An angle-dependent inverse-square term in three dimensions

(a) In polar coordinates in three dimensions, let K = −∇² + r² + V(θ)/r² with V = 1 − (1/4) cos²θ (ħ²/2m = 1). Decide whether K is bounded below on states with L_z = 1, and if so enclose its lowest energy E₀ there.
(b) As in (a), with V = 1 − (1/2) cos²θ.
(c) As in (a), with V = 1 − 9 cos²θ.

Bounds are rounded outwards (lower ones down, upper ones up). Gaps and percentages come from the rounded numbers as printed.

(a) Let Λ be the lowest level with L_z = 1 of the angular operator H = L² + V. The radial problem has Λ/r², so by Hardy's inequality K is bounded below in this sector if Λ > −1/4, and not if Λ < −1/4. Writing ψ = f(θ) sin θ e^(iϕ) turns H into −Δ + V on f, where Δf = f″ + 3f′ cot θ, with weight sin³θ, and V gains the constant 2. With c = cos θ ∈ [−1, 1] and the constant 2 included, V = 3 − c²/4.

For real W(θ), integrating ‖f′ + Wf‖² by parts gives H = A†A + U, with A = d/dθ + W and U = V + div W − W², where div W = W′ + 3W cot θ. As A†A ≥ 0, Λ ≥ inf U, and a number lies under U if the difference can be written with no negative term. With W = ac sin θ, U = a²c⁴ + (−a² + 5a − 1/4)c² + 3 − a, and inf U is largest near a = 0.0503. For W = (c/20) sin θ,
  div W = c²/4 − 1/20 and W² = c²/400 − c⁴/400
  U = c⁴/400 − c²/400 + 59/20
  U − 4719/1600 = c⁴/400 − c²/400 + 1/1600 = (1/400)(c² − 1/2)² ≥ 0
so Λ ≥ 4719/1600 = 2.949375.

Take f = 1 + c²/24, so that f′ = −(c/12) sin θ. Averaging over the normalized measure, ⟨cⁿ⁺²⟩/⟨cⁿ⟩ = (n + 1)/(n + 5) and odd moments vanish, so ⟨c²⟩ = 1/5, ⟨c⁴⟩ = 3/35 and ⟨c⁶⟩ = 1/21. Then
  norm = ⟨c⁴/576 + c²/12 + 1⟩ = 1/6720 + 1/60 + 1 = 6833/6720
  kinetic = ⟨−c⁴/144 + c²/144⟩ = −1/1680 + 1/720 = 1/1260
  potential = ⟨−c⁶/2304 − c⁴/64 + 3⟩ = −1/48384 − 3/2240 + 3 = 103633/34560
and Λ ≤ (1/1260 + 103633/34560)/(6833/6720) < 2.949831.

So K is bounded below in this sector. Its Friedrichs extension has E₀ = 2(1 + √(Λ + 1/4)), which increases with Λ: E₀ ≥ 2(1 + √(5119/1600)) = 2 + √5119/20 > 5.577359 and E₀ ≤ 2(1 + √(196780/61497)) < 5.577615.

So 5.577359 ≤ E₀ ≤ 5.577615, a gap of 0.0046% of E₀ itself. Numerically (uncertified) E₀ ≈ 5.5775480. On the same scale the lower bound misses it by 0.0034%, and the upper by 0.0012%.

(b) With c = cos θ ∈ [−1, 1] and the constant 2 included, V = 3 − c²/2.

With W = ac sin θ, U = a²c⁴ + (−a² + 5a − 1/2)c² + 3 − a, and inf U is largest near a = 0.101. For W = (c/10) sin θ,
  div W = c²/2 − 1/10 and W² = c²/100 − c⁴/100
  U = c⁴/100 − c²/100 + 29/10
  U − 1159/400 = c⁴/100 − c²/100 + 1/400 = (1/100)(c² − 1/2)² ≥ 0
so Λ ≥ 1159/400 = 2.8975.

Take f = 1 + c²/12, so that f′ = −(c/6) sin θ. Averaging over the normalized measure, ⟨cⁿ⁺²⟩/⟨cⁿ⟩ = (n + 1)/(n + 5) and odd moments vanish, so ⟨c²⟩ = 1/5, ⟨c⁴⟩ = 3/35 and ⟨c⁶⟩ = 1/21. Then
  norm = ⟨c⁴/144 + c²/6 + 1⟩ = 1/1680 + 1/30 + 1 = 579/560
  kinetic = ⟨−c⁴/36 + c²/36⟩ = −1/420 + 1/180 = 1/315
  potential = ⟨−c⁶/288 − c⁴/16 + 3⟩ = −1/6048 − 3/560 + 3 = 90553/30240
and Λ ≤ (1/315 + 90553/30240)/(579/560) = 90649/31266 < 2.89929.

So K is bounded below in this sector. Its Friedrichs extension has E₀ = 2(1 + √(Λ + 1/4)), which increases with Λ: E₀ ≥ 2(1 + √(1259/400)) = 2 + √1259/10 > 5.54823 and E₀ ≤ 2(1 + √(196931/62532)) < 5.54925.

So 5.54823 ≤ E₀ ≤ 5.54925, a gap of 0.018% of E₀ itself. Numerically (uncertified) E₀ ≈ 5.548995. On the same scale the lower bound misses it by 0.014%, and the upper by 0.0046%.

(c) With c = cos θ ∈ [−1, 1] and the constant 2 included, V = 3 − 9c².

With W = (bc³ + ac) sin θ, U = b²c⁸ + (2ab − b²)c⁶ + (a² − 2ab + 7b)c⁴ + (−a² + 5a − 3b − 9)c² + 3 − a, and inf U is largest near a = 2.19 and b = −0.527. For W = (35c/16 − c³/2) sin θ,
  div W = −7c⁴/2 + 199c²/16 − 35/16 and W² = −c⁸/4 + 39c⁶/16 − 1785c⁴/256 + 1225c²/256
  U = c⁸/4 − 39c⁶/16 + 889c⁴/256 − 345c²/256 + 13/16
  U − 13/20 = (c² − 1/4)²[(1 − c²)(33/16 − c²/4) + 203/1808] + (3645/28928)(c² − 62/135)² ≥ 0
so Λ ≥ 13/20 = 0.65.

Take f = 1 + c² + c⁴/2, so that f′ = (−2c³ − 2c) sin θ. Averaging over the normalized measure, ⟨cⁿ⁺²⟩/⟨cⁿ⟩ = (n + 1)/(n + 5) and odd moments vanish, so ⟨c²⟩ = 1/5, ⟨c⁴⟩ = 3/35, ⟨c⁶⟩ = 1/21, ⟨c⁸⟩ = 1/33 and ⟨c¹⁰⟩ = 3/143. Then
  norm = ⟨c⁸/4 + c⁶ + 2c⁴ + 2c² + 1⟩ = 1/132 + 1/21 + 6/35 + 2/5 + 1 = 501/308
  kinetic = ⟨−4c⁸ − 4c⁶ + 4c⁴ + 4c²⟩ = −4/33 − 4/21 + 12/35 + 4/5 = 64/77
  potential = ⟨−9c¹⁰/4 − 33c⁸/4 − 15c⁶ − 12c⁴ − 3c² + 3⟩ = −27/572 − 1/4 − 5/7 − 36/35 − 3/5 + 3 = 3603/10010
and Λ ≤ (64/77 + 3603/10010)/(501/308) = 23846/32565 < 0.7323.

So K is bounded below in this sector. Its Friedrichs extension has E₀ = 2(1 + √(Λ + 1/4)), which increases with Λ: E₀ ≥ 2(1 + √(9/10)) = 2 + 3√10/5 > 3.8973 and E₀ ≤ 2(1 + √(127949/130260)) < 3.9822.

So 3.8973 ≤ E₀ ≤ 3.9822, a gap of 2.1% of E₀ itself. Numerically (uncertified) E₀ ≈ 3.98048. On the same scale the lower bound misses it by 2.1%, and the upper by 0.043%.